Lattice gas on a chain with the infinite-range repulsion 81(2/3)ʳ

Each site of an infinite chain holds at most one classical particle, and every pair at distance r costs V(r) = 81(2/3)ʳ. Bound the least energy per site, E₀, over all configurations of density θ = 4/17, 2/5, 5/12, 7/13 or 7/10.

Bounds, including those on the terms of a sum, are rounded outwards (lower ones down, upper ones up). Values marked “about” are rounded to the nearest, and percentages come from the printed numbers.

Number the particles along the chain. The distance from one to its k-th successor is an integer with mean k/θ. If a potential U is convex, Jensen's inequality says that it costs least when that distance takes only the two nearest integers. Summing over k gives Hubbard's lower bound. Here V is convex, with second differences 6, 4, 8/3, …, so take U = V.

At θ = 4/17, k = 1 to 4 cost at least (3U(4) + U(5))/4 ≥ 14.6666, (U(8) + U(9))/2 ≥ 2.6337, (U(12) + 3U(13))/4 ≥ 0.4682 and U(17) ≥ 0.0822 per particle. Each further 4 in k adds 17 to the distances, and all those terms add at least 0.0181. The sum, times θ, gives E₀ ≥ 4.2044. Particles at ⌊k/θ⌋ repeat 10001000100010000 and have just these distances, so they are a ground state, and the same series, rounded up, gives E₀ ≤ 4.2045. Allowing real distances k/θ would give about 4.1409, which is 1.5% below that, and keeping only k = 1 would give 3.4509, or 18% below. The bound has a kink in θ wherever k/θ is an integer r, so the chemical potential jumps by Σ r[V(r−1) − 2V(r) + V(r+1)], here over r = 17, 34, …, which is about 0.233.

At θ = 2/5, k = 1 to 2 cost at least (U(2) + U(3))/2 = 30 and U(5) ≥ 10.666 per particle. Each further 2 in k adds 5 to the distances, and all those terms add at least 6.167. The sum, times θ, gives E₀ ≥ 18.733. Particles at ⌊k/θ⌋ repeat 10100 and have just these distances, so they are a ground state, and the same series, rounded up, gives E₀ ≤ 18.734. Allowing real distances k/θ would give about 18.454, which is 1.5% below that, and keeping only k = 1 would give 12.000, or 36% below. The jump in chemical potential is a sum over r = 5, 10, …, which is about 11.8.

At θ = 5/12, k = 1 to 5 cost at least (3U(2) + 2U(3))/5 = 31.2, (U(4) + 4U(5))/5 ≥ 11.7333, (4U(7) + U(8))/5 ≥ 4.4246, (2U(9) + 3U(10))/5 ≥ 1.6855 and U(12) ≥ 0.6242 per particle. Each further 5 in k adds 12 to the distances, and all those terms add at least 0.3857. The sum, times θ, gives E₀ ≥ 20.855. Particles at ⌊k/θ⌋ repeat 101010010100 and have just these distances, so they are a ground state, and the same series, rounded up, gives E₀ ≤ 20.856. Allowing real distances k/θ would give about 20.502, which is 1.7% below that, and keeping only k = 1 would give 13.000, or 38% below. The jump in chemical potential is a sum over r = 12, 24, …, which is about 1.27.

At θ = 7/13, k = 1 to 7 cost at least (U(1) + 6U(2))/7 ≥ 38.57142, (2U(3) + 5U(4))/7 ≥ 18.28571, (3U(5) + 4U(6))/7 ≥ 8.63492, (4U(7) + 3U(8))/7 ≥ 4.06349, (5U(9) + 2U(10))/7 ≥ 1.90632, (6U(11) + U(12))/7 ≥ 0.89185 and U(13) ≥ 0.41619 per particle. Each further 7 in k adds 13 to the distances, and all those terms add at least 0.37583. The sum, times θ, gives E₀ ≥ 39.386. Particles at ⌊k/θ⌋ repeat 1101010101010 and have just these distances, so they are a ground state, and the same series, rounded up, gives E₀ ≤ 39.387. Allowing real distances k/θ would give about 38.825, which is 1.4% below that, and keeping only k = 1 would give 20.769, or 47% below. The jump in chemical potential is a sum over r = 13, 26, …, which is about 0.911.

At θ = 7/10, k = 1 to 7 cost at least (4U(1) + 3U(2))/7 ≥ 46.28571, (U(2) + 6U(3))/7 ≥ 25.71428, (5U(4) + 2U(5))/7 ≥ 14.47619, (2U(5) + 5U(6))/7 ≥ 8.12698, (6U(7) + U(8))/7 ≥ 4.51499, (3U(8) + 4U(9))/7 ≥ 2.55849 and U(10) ≥ 1.40466 per particle. Each further 7 in k adds 10 to the distances, and all those terms add at least 1.81913. The sum, times θ, gives E₀ ≥ 73.430. Particles at ⌊k/θ⌋ repeat 1110110110 and have just these distances, so they are a ground state, and the same series, rounded up, gives E₀ ≤ 73.431. Allowing real distances k/θ would give about 72.259, which is 1.6% below that, and keeping only k = 1 would give 32.399, or 56% below. The jump in chemical potential is a sum over r = 10, 20, …, which is about 2.42.